Bounds on the lowest ²A₁ level of three electrons on charges 1/2, 1, 1/2, 1/2 and 1/2 (centred tetrahedron, R = 3 bohr)

Three electrons move in the continuum around fixed point charges: X(2), X(3), X(4) and X(5) form a regular tetrahedron, at a distance R from X(1) at its centre, where R = 3. In atomic units Ĥ = h₁ + h₂ + h₃ + 1/r₁₂ + 1/r₁₃ + 1/r₂₃, with h = −∇²/2 − (1/2)/r_X(1) − 1/r_X(2) − (1/2)/r_X(3) − (1/2)/r_X(4) − (1/2)/r_X(5). Energies omit the Coulomb energy among the centres, 3·(1/4)/3 + (1/2)/3 + 3·(1/4)/4.899 + 3·(1/2)/4.899 ≈ 0.876. The point group is C3v, with X(1) at (0, 0, 0.50), X(2) at (0, 0, −2.50) and X(3) at (2.83, 0, 1.50) and the others placed by symmetry. In the sector ²A₁ (totally symmetric), the levels are E₀ ≤ E₁ ≤ …, with each multiplet counted once. Enclose E₀.

Bounds are rounded outwards (lower ones and ρ down, upper ones up). Percentage gaps come from the printed numbers.

The states of h below −0.221 are counted by the eigenvalues above 1 of its Birman–Schwinger kernel. Expanding that in 1425 Sturmians, with a bound on the rest, shows that eigenvalue number 28 is at most 0.97, so there are only 27: 10×a₁ + 8×e + a₂. Gaussian orbitals |i⟩ approximate those, and 2×a₁ + e more allow for correlation. Bounds on their residuals prove h ≥ Σ eᵢ|i⟩⟨i| − 0.221(1 − P), where P projects on all 31. These are the main ones used below, with their radius about the centre of charge, their mean inverse distance from each kind of centre (which shows where they sit) and their e:

orbital | √⟨r²⟩ | ⟨1/r_X(1)⟩ | ⟨1/r_X(2)⟩ | ⟨1/r_X(3)⟩ | e
1a₁ | 2.54 | 0.47 | 0.82 | 0.25 | −1.0141
2a₁ | 2.81 | 0.54 | 0.51 | 0.32 | −0.8159
1e | 3.51 | 0.35 | 0.25 | 0.34 | −0.6448
3a₁ | 4.26 | 0.42 | 0.28 | 0.27 | −0.5201
4a₁ | 4.4 | 0.29 | 0.29 | 0.24 | −0.4639

Without repulsion a configuration has its bare energy, the sum of its e. Bazley's projection restores part of the repulsion: by Cauchy–Schwarz, 1/r₁₂ is at least the operator that is (Q r₁₂ Q)⁻¹ on a set Q of orbital pairs and 0 elsewhere. One use of it is to split Ĥ into pairs, as half the sum of hᵢ + hⱼ + 2/rᵢⱼ. Each term is then above −1.346 (³A₁) as a triplet and −1.376 (¹A₁) as a singlet. That gives (3/4)(−1.346 − 1.376) ≥ −2.042 for doublets, which have on average 3/2 pairs of each kind. With the three projected repulsions kept together, a state with an electron outside P is only known to lie above the other two electrons' bound plus that electron's −0.221. That is a ceiling on the bounds, at −1.646 − 0.221 = −1.867 for doublets. With all pairs in Q, the sectors with the lowest bounds are:

sector | lowest configuration | bare | configurations | E₀ ≥
²A₁ | (1a₁)² 2a₁ | −1.0141 − 1.0141 − 0.8159 = −2.8441 | 1877 | −1.904
²E | (1a₁)² 1e | −1.0141 − 1.0141 − 0.6448 = −2.6730 | 3303 | ceiling
²A₂ | 1a₁ (1e)² | −1.0141 − 0.6448 − 0.6448 = −2.3037 | 1437 | ceiling

The next bare energies in ²A₁ are 1a₁ (2a₁)² at −2.6459, (1a₁)² 3a₁ at −2.5483 and (1a₁)² 4a₁ at −2.4921. With Q limited to pairs of the lowest orbitals (37 s in all), the ceiling and the first two levels' bounds are:

orbitals | ²A₁ ceiling | E₀ ≥ | E₁ ≥
2 | −1.881 | −2.304 | −2.180
4 | −1.879 | −2.178 | −2.122
5 | −1.874 | −2.117 | −2.044
8 | −1.872 | −2.038 | −1.971
13 | −1.871 | −1.970 | −1.931
19 | −1.870 | −1.920 | −1.910
27 | −1.869 | −1.908 | ceiling
28 | −1.869 | −1.907 | ceiling
31 | −1.867 | −1.904 | ceiling

For a normalized ψ of K symmetrized correlated Gaussians, λ = ⟨Ĥ⟩ is an upper bound and r = (Ĥ − λ)ψ is the residual. If λ < ρ ≤ E₁, then (Ĥ − E₀)(Ĥ − ρ) ≥ 0, which gives Temple's E₀ ≥ λ − ‖r‖²/(ρ − λ). Even with half its kinetic energy, h is certified to stay above −1.71. So with T the electrons' kinetic energy and any s > 0, Ĥ + c ≥ (T + s)/2 for c = 5.13 + s/2. Dividing the product by Ĥ + c discounts the residual's short wavelengths, and gives the weighted bound E₀ ≥ λ − μ(ρ + c)/(ρ − λ) for a certified μ ≥ 2⟨r|(T + s)⁻¹|r⟩. Both norms are rounded up far enough to cover the rounding of λ.

²A₁ has ρ = −1.867, s = 1 and c = 5.63:

K | λ | ‖r‖² | μ | Temple's bound | weighted bound | seconds
1 | −1.752 | 0.409 | 0.156 | no bound | no bound | 0.3
2 | −1.814 | 0.398 | 0.0795 | no bound | no bound | 0.5
4 | −1.841 | 0.308 | 0.0500 | no bound | no bound | 1
8 | −1.864 | 0.294 | 0.0321 | no bound | no bound | 2.1
16 | −1.877 | 0.210 | 0.0154 | −22.9 | −7.673 | 6.4
32 | −1.883 | 0.132 | 0.00603 | −10.14 | −3.302 | 21
64 | −1.886 | 0.0794 | 0.00211 | −6.07 | −2.304 | 75

In the last row ρ − λ = 0.019, so the weighted bound subtracts 0.00211·3.763/0.019 ≤ 0.418.

Here are the lower bounds together. In brackets is each one's gap to the best upper bound, relative to the ionization energy (the ion's ground energy, from a separate trial function, less this level's upper bound: −1.637 + 1.886 = 0.249 for ²A₁).

method | ²A₁
bare | −2.8441 (385%)
pairs | −2.042 (63%)
Bazley, 31 orbitals | −1.904 (7.2%)
Temple | −6.07 (1680%)
weighted | −2.304 (168%)
E₀ ∈ | [−1.904, −1.886]

Adding at most 0.876 for the centres puts ²A₁ below −1.010, at least 0.260 below separated centres with one 1s electron on a charge 1, one 1s electron on a charge 1/2 and one 1s electron on another charge 1/2 (−1/2 − 1/8 − 1/8 = −0.75), which is not the only way to break up. The lowest doublet is ²A₁, as the same methods give at least −1.867 in every other sector. The last trial functions have these means, which are not bounds (Σ runs over the electrons or their pairs, and equivalent centres are averaged):

state | kinetic energy | r₁₂ | Σ1/rᵢⱼ | Σ1/r_X(1) | Σ1/r_X(2) | Σ1/r_X(3)
²A₁ | 0.821 | 4.73 | 0.759 | 1.253 | 1.550 | 0.860